Thermal magnetization of the spin-½ anisotropic XY ferromagnet in a field on the pyrochlore lattice at T = 20

The infinite pyrochlore lattice has sites A, B, C and D in each cell (x,y,z). The bonds are A–B, A–B(−1,0,0), A–C, A–C(0,−1,0), A–D, A–D(0,0,−1), B–C, B–C(1,−1,0), B–D, B–D(1,0,−1), C–D, C–D(0,1,−1) and their translates, where a bare letter means cell 0. Each site has Pauli matrices X, Y, Z, and H is the sum of −2 XᵢXⱼ − YᵢYⱼ over bonds and −3 Zᵢ over sites. Bound ⟨Z₁⟩, where spin 1 is on A, in any equilibrium state at temperature T = 20 that has all of H's symmetries.

Bounds are rounded outwards (lower ones down, upper ones up), unless marked "about". Gaps come from the printed numbers.

In equilibrium no local operator a can lower the free energy, which gives the energy–entropy balance ⟨a†[H,a]⟩/T ≥ ⟨a†a⟩ ln(⟨a†a⟩/⟨aa†⟩). The right side is convex, and so at least its tangent (1 + t)⟨a†a⟩ − c⟨aa†⟩ whenever c ≥ eᵗ.

Number the nearby sites 2 = B, 3 = B(−1,0,0), 4 = C, 5 = C(0,−1,0), 6 = D, 7 = D(0,0,−1), 8 = A(1,0,0), 9 = C(1,−1,0), 10 = D(1,0,−1). Then [H, X₁] = 2iZ₁Y₂ + 2iZ₁Y₃ + 2iZ₁Y₄ + 2iZ₁Y₅ + 2iZ₁Y₆ + 2iZ₁Y₇ − 6iY₁ and [H, Z₁] = 4iY₁X₂ − 2iX₁Y₂ + 4iY₁X₃ − 2iX₁Y₃ + 4iY₁X₄ − 2iX₁Y₄ + 4iY₁X₅ − 2iX₁Y₅ + 4iY₁X₆ − 2iX₁Y₆ + 4iY₁X₇ − 2iX₁Y₇, and so on. Symmetry, with complex conjugation, reduces the averages needed below to m₁ = ⟨Z₁⟩, m₂ = ⟨X₁X₂⟩, m₃ = ⟨Y₁Y₂⟩, m₄ = ⟨Z₁Y₂Y₃⟩, m₅ = ⟨Y₁Y₂Z₄⟩, m₆ = ⟨Z₁Y₂Y₅⟩, m₇ = ⟨Z₁X₂X₃⟩, m₈ = ⟨X₁X₂Z₄⟩, m₉ = ⟨Z₁X₂X₅⟩, m₁₀ = ⟨X₂X₃⟩, m₁₁ = ⟨X₂X₅⟩, m₁₂ = ⟨Z₁Z₂⟩, m₁₃ = ⟨Y₂Y₃⟩ and m₁₄ = ⟨Y₂Y₅⟩. Each inequality is scaled to whole numbers.

For a lower bound:
a = X₂ + iY₂ has ⟨a†a⟩ = 2 − 2m₁, ⟨aa†⟩ = 2 + 2m₁ and ⟨a†[H,a]⟩ = −12 + 12m₁ + 24m₂ + 12m₃, and with t = 0, c = 1 gives −3 + 23m₁ + 6m₂ + 3m₃ ≥ 0.
a = X₂ + iY₂ + X₁Z₂ has ⟨a†a⟩ = 3 − 2m₁ + 2m₂, ⟨aa†⟩ = 3 + 2m₁ − 2m₂ and ⟨a†[H,a]⟩ = −4 + 12m₁ + 58m₂ + 26m₃ + 2m₄ + 4m₅ + 4m₆ − 4m₇ − 8m₈ − 8m₉ + 8m₁₀ + 16m₁₁, and with t = 1/2, c = 5/3 gives 9 + 208m₁ − 103m₂ + 39m₃ + 3m₄ + 6m₅ + 6m₆ − 6m₇ − 12m₈ − 12m₉ + 12m₁₀ + 24m₁₁ ≥ 0.
a = Z₂ + iX₁Y₂ − iY₁X₂ − Z₁ has ⟨a†a⟩ = 4 + 4m₂ + 4m₃ − 4m₁₂, ⟨aa†⟩ = 4 − 4m₂ − 4m₃ − 4m₁₂ and ⟨a†[H,a]⟩ = 24 + 136m₂ + 80m₃ + 16m₁₀ + 32m₁₁ − 24m₁₂ + 8m₁₃ + 16m₁₄, and with t = 1, c = 11/4 gives 21 − 61m₂ − 75m₃ + 4m₁₀ + 8m₁₁ − 21m₁₂ + 2m₁₃ + 4m₁₄ ≥ 0.
Stationarity, ⟨[H, X₁Y₂]⟩ = 0, gives m₁ − 3m₂ + 3m₃ − m₄ − 2m₅ − 2m₆ + 2m₇ + 4m₈ + 4m₉ = 0.
Added with weights 39, 1, 2, 3, these make −66 + 1108m₁ + 15m₃ + 20m₁₀ + 40m₁₁ − 42m₁₂ + 4m₁₃ + 8m₁₄ ≥ 0. As no m exceeds 1 in size, m₁ ≥ −63/1108, about −0.057.

For an upper bound:
a = X₂ − iY₂ has ⟨a†a⟩ = 2 + 2m₁, ⟨aa†⟩ = 2 − 2m₁ and ⟨a†[H,a]⟩ = 12 + 12m₁ + 24m₂ + 12m₃, and with t = 1, c = 11/4 gives 21 − 89m₁ + 12m₂ + 6m₃ ≥ 0.
The positive operator (1 − X₁X₃)(1 − Y₁Y₃) gives 1 − m₂ − m₃ − m₁₂ ≥ 0.
The positive operator (1 − Z₃)(1 − Z₁) gives 1 − 2m₁ + m₁₂ ≥ 0.
Added with weights 1, 5, 5, these make 31 − 99m₁ + 7m₂ + m₃ ≥ 0. As no m exceeds 1 in size, m₁ ≤ 13/33, about 0.394.

Imposing this for every a on k connected sites, at 12 equally spaced t up to ±0.6875, with stationarity and positive density matrices on k + 1 sites, is a semidefinite program. Gaps are relative to the last interval's midpoint, 0.144.
k | shapes of k sites | unknown averages | m₁ ≥ | m₁ ≤ | gap | time
1 | 1 | 4 | −0.158 | 0.348 | 351% | 0.08 s
2 | 1 | 23 | 0.091 | 0.194 | 72% | 0.2 s
3 | 3 | 190 | 0.105 | 0.182 | 53% | 7 s

At k = 3, the range is [−0.994, 0.988] without the balance inequalities, [0.105, 0.330] with only the negative t, [0.097, 0.182] with only the positive t, and [0.102, 0.183] with four t up to ±0.5625. Leaving out stationarity changes neither end by as much as 0.001. At other temperatures, with the t spaced to suit, it is [0.035, 0.040] at T = 80, [0.065, 0.083] at T = 40, [0.078, 0.384] at T = 10 and [0.005, 0.598] at T = 5.